Casimir bounds for Cr₈Fe₆ as a 14-site fragment of the face-centred cubic lattice

Sites 1, 2, 7, 8, 13, 14 are Fe³⁺ (s = 5/2); sites 3, 4, 5, 6, 9, 10, 11, 12 are Cr³⁺ (s = 3/2). H = Σ J Sᵢ·Sⱼ over 31 bonds (model values, cm⁻¹):
J = 40 on 1–2, 7–8, 13–14
J = 20 on 1–3, 1–4, 2–3, 2–4, 3–5, 3–6, 4–5, 4–6, 5–7, 5–8, 6–7, 6–8, 7–9, 7–10, 8–9, 8–10, 9–11, 9–12, 10–11, 10–12, 11–13, 11–14, 12–13, 12–14
J = 10 on 3–4, 5–6, 9–10, 11–12
Bound E₀, the lowest of its 3.1×10⁹ energies, by splitting H into solvable pieces.

Bounds are rounded outwards (lower ones down, upper ones up). Gaps, the slack and its shares come from the printed numbers.

If H is a sum of pieces, E₀ is at least the sum of their lowest eigenvalues. S(A) sums the spins on the sites A, so S(A)² = Σ s(s+1) + 2Σ Sᵢ·Sⱼ. Two such spins of sizes a and b, coupled to c (written a ⊗ b → c), have S(A)·S(B) = [c(c+1) − a(a+1) − b(b+1)]/2. Images are under the 256 symmetries generated by (3 4), (1 2), (9 10), (13 14), (11 12), (7 8), (5 6) and (1 13)(2 14)(3 11)(4 12)(5 9)(6 10).

Minimizing each bond, E₀ ≥ −3×40×(5/2)×(5/2 + 1) − 16×20×(3/2)×(5/2 + 1) − 4×10×(3/2)×(3/2 + 1) − 8×20×(3/2)×(3/2 + 1) = −3480. That would need S₃·S(1,2,4,5,6) = −2×5.25 − 3×3.75 = −21.75, below its minimum −15.75.

A star is a site with some of its neighbours. A linear program shares the couplings among stars:
  5 S₇·S(5,6,8,9) ≥ −5×(5/2)×(7 + 1) = −100 [8 images]
  20 S₁·S(2,3,4) ≥ −20×(5/2)×(11/2 + 1) = −325; likewise S₂·S(1,3,4), S₁₃·S(11,12,14) and S₁₄·S(11,12,13)
  5 S₃·S(4,5,6) ≥ −5×(3/2)×(9/2 + 1) = −41.25; likewise S₄·S(3,5,6), S₁₁·S(9,10,12) and S₁₂·S(9,10,11)
  5 S₅·S(3,4,6) ≥ −5×(3/2)×(9/2 + 1) = −41.25; likewise S₆·S(3,4,5), S₉·S(10,11,12) and S₁₀·S(9,11,12)
  5 S₅·S(3,4,7) ≥ −5×(3/2)×(11/2 + 1) = −48.75 [8 images]
Pairs in several pieces get their full J: 2×20 = 40 on 1–2; 2×5 = 10 on 3–4, 5–6; 4×5 = 20 on 3–5, 5–7; 8×5 = 40 on 7–8 (and pairs equivalent by symmetry). So E₀ ≥ −8×100 − 4×325 − 4×41.25 − 4×41.25 − 8×48.75 = −2820. No weights do better: ⟨Sᵢ·Sⱼ⟩ = −8.75 on 1–2, 7–8; −3.75 on 1–3, 5–7; −2.25 on 3–4, 5–6; −3 on 3–5 (and images) obeys all such inequalities at this energy. But it makes S(1,2,3,4)² = 25 + 2×(−8.75 − 4×3.75 − 2.25) = −27, below its minimum 0.

Adding triangles and tetrahedra:
  5 S(3,4,5,6)² ≥ 0; likewise S(9,10,11,12)²
  10 S(5,6,7,8)² ≥ 0; likewise S(7,8,9,10)²
  10 S(1,2,3)² ≥ 10×(1/2)×(3/2) = 7.5; likewise S(1,2,4)², S(11,13,14)² and S(12,13,14)²
  10 S₃·S(5,6) ≥ −10×(3/2)×(3 + 1) = −60; likewise S₄·S(5,6), S₁₁·S(9,10) and S₁₂·S(9,10)
  −20 S₅·S₆ ≥ −20×(3/2)×(3/2) = −45; likewise S₉·S₁₀
Pairs in several pieces get their full J: 2×20 = 40 on 1–2, 7–8; 2×10 = 20 on 3–5; 20 + 10 − 20 = 10 on 5–6 (and pairs equivalent by symmetry). Subtract the squares' s(s+1) terms, 120×3.75 + 120×8.75 = 1500. So E₀ ≥ 4×7.5 − 4×60 − 2×45 − 1500 = −1800. Bicliques such as S(3,4)·S(1,2,5,6) gain nothing.

S(A)², S(B)² and S(A)·S(B) commute, so mixed pieces are solvable too, bonded or not:
  15 S(5,6)·S(3,4,7,8) + 5 S(5,6)² + 3.5 S(3,4,7,8)² is least at 3 ⊗ 6 → 3: 15×(−21) + 5×12 + 3.5×42 = −108 [2 images]
  8.5 S(7,8)·S(5,6,9,10) + 9.8 S(7,8)² is least at 3 ⊗ 6 → 3: 8.5×(−21) + 9.8×12 = −60.9
  −3.5 S(7,8)·S(3,4,5) + 0.8 S(7,8)² + 2.5 S(3,4,5)² is least at 1 ⊗ 1/2 → 3/2: −3.5×0.5 + 0.8×2 + 2.5×0.75 = 1.725 [4 images]
  20 S(1,2)·S(3,4) + 20 S(1,2)² − 3.5 S(3,4)² is least at 2 ⊗ 3 → 1: 20×(−8) + 20×6 − 3.5×12 = −82 [2 images]
Pairs in several pieces get their full J: 7 + 2×5 − 7 = 10 on 3–4; 15 + 5 = 20 on 3–5; 7 − 2×3.5 = 0 on 3–7; 15 + 8.5 − 3.5 = 20 on 5–7; 19.6 + 2×7 + 4×1.6 = 40 on 7–8 (and pairs equivalent by symmetry). Subtract the squares' s(s+1) terms, 50×3.75 + 120×8.75 = 1237.5. So E₀ ≥ −2×108 − 60.9 + 4×1.725 − 2×82 − 1237.5 = −1671.5.

Any state's mean energy bounds E₀ from above. A collinear state with 2, 5, 6, 9, 10, 13 down frustrates 1–3, 1–4, 3–4, 5–6, 7–8, 9–10, 11–12, 11–14, 12–14 and gives −2×250 − 12×75 − 8×45 + 4×22.5 + 4×75 + 250 = −1120. In a coupled state Sᵢ acts as gᵢS(A) (projection theorem), with g = 1 at first. Joining A to B adds the energy K times the product S(A)·S(B), where K = Σ J gᵢgⱼ over the bonds between them:
  Align S(3,4) to 3: g = 1/2, inner bonds 10×2.25 = 22.5.
  Align S(5,6) to 3: g = 1/2, inner bonds 10×2.25 = 22.5.
  Align S(9,10) to 3: g = 1/2, inner bonds 10×2.25 = 22.5.
  Align S(11,12) to 3: g = 1/2, inner bonds 10×2.25 = 22.5.
  S₁ with S₂, 5/2 ⊗ 5/2 → 1: product (2 − 8.75 − 8.75)/2 = −7.75, K = 40, energy −310; g scales by 1/2 and 1/2.
  S₁₃ with S₁₄, 5/2 ⊗ 5/2 → 1: product (2 − 8.75 − 8.75)/2 = −7.75, K = 40, energy −310; g scales by 1/2 and 1/2.
  S(1,2) with S(5,6), 1 ⊗ 3 → 4: product (20 − 2 − 12)/2 = 3, K = 0, energy 0; g scales by (2 + 3)/20 = 1/4 and 3/4.
  S₇ with S₈, 5/2 ⊗ 5/2 → 3: product (12 − 8.75 − 8.75)/2 = −2.75, K = 40, energy −110; g scales by 1/2 and 1/2.
  S(11,12) with S(13,14), 3 ⊗ 1 → 2: product (6 − 12 − 2)/2 = −4, K = 4×20×(1/2)×(1/2) = 20, energy −80; g scales by (12 − 4)/6 = 4/3 and −1/3.
  S(7,8) with S(11,12,13,14), 3 ⊗ 2 → 5: product (30 − 12 − 6)/2 = 6, K = 0, energy 0; g scales by (12 + 6)/30 = 3/5 and 2/5.
  S(7,8,11,12,13,14) with S(9,10), 5 ⊗ 3 → 2: product (6 − 30 − 12)/2 = −18, K = 4×20×(3/10)×(1/2) + 4×20×(4/15)×(1/2) = 68/3, energy −408; g scales by (30 − 18)/6 = 2 and −1.
  S(3,4) with S(7…14), 3 ⊗ 2 → 5: product (30 − 12 − 6)/2 = 6, K = 0, energy 0; g scales by (12 + 6)/30 = 3/5 and 2/5.
  S(1,2,5,6) with S(3,4,7…14), 4 ⊗ 5 → 1: product (2 − 20 − 30)/2 = −24, K = 4×20×(1/8)×(3/10) + 4×20×(3/10)×(3/8) + 4×20×(6/25)×(3/8) = 19.2, energy −460.8.
So E₀ ≤ 4×22.5 − 2×310 − 110 − 80 − 408 − 460.8 = −1588.8, with S = 1.

method | certified E₀ | relative gap to −1616.3
31 bonds | ≥ −3480.0 | 115%
+ 276 stars | ≥ −2820.0 | 74%
+ 30 triangles and tetrahedra | ≥ −1800.0 | 11%
+ 63 bicliques | ≥ −1800.0 | 11%
9 pieces as above | ≥ −1671.5 | 3.4%
best mixed pieces found on pairs, ≤ 6 connected sites, stars or bicliques (0.1 s) | ≥ −1670.9 | 3.4%
SDP, ⟨O†O⟩ ≥ 0 for O linear in the spins (16 moments, <0.1 s) | ≥ −1950.1 | 21%
SDP, O quadratic (317 moments, 0.3 s) | ≥ −1628.5 | 0.75%
collinear | ≤ −1120.0 | 31%
coupled | ≤ −1588.8 | 1.7%
matrix-product state (80 multiplets kept, S = 1, 4 s) | ≤ −1616.3 | 0

Uncertified ⟨Sᵢ·Sⱼ⟩, averaged over images, in the matrix-product state (coupled state in brackets): −7.75 (−7.75) on 1–2, −0.97 (−0.95) on 1–3, 2.25 (2.25) on 3–4, −2.62 (−2.55) on 3–5, 2.25 (2.25) on 5–6, −2.51 (−2.43) on 5–7, −2.75 (−2.75) on 7–8. The last split's slack, −1616.3 + 1671.5 = 55.2, divides among its pieces by how far their means in that state (from unrounded correlations) exceed their minima:
piece | mean | minimum | share with images
−3.5 S(7,8)·S(3,4,5) + 0.8 S(7,8)² + 2.5 S(3,4,5)² | 11.1 | 1.725 | 68%
8.5 S(7,8)·S(5,6,9,10) + 9.8 S(7,8)² | −53.3 | −60.9 | 14%
15 S(5,6)·S(3,4,7,8) + 5 S(5,6)² + 3.5 S(3,4,7,8)² | −105.5 | −108 | 9%
20 S(1,2)·S(3,4) + 20 S(1,2)² − 3.5 S(3,4)² | −79.5 | −82 | 9%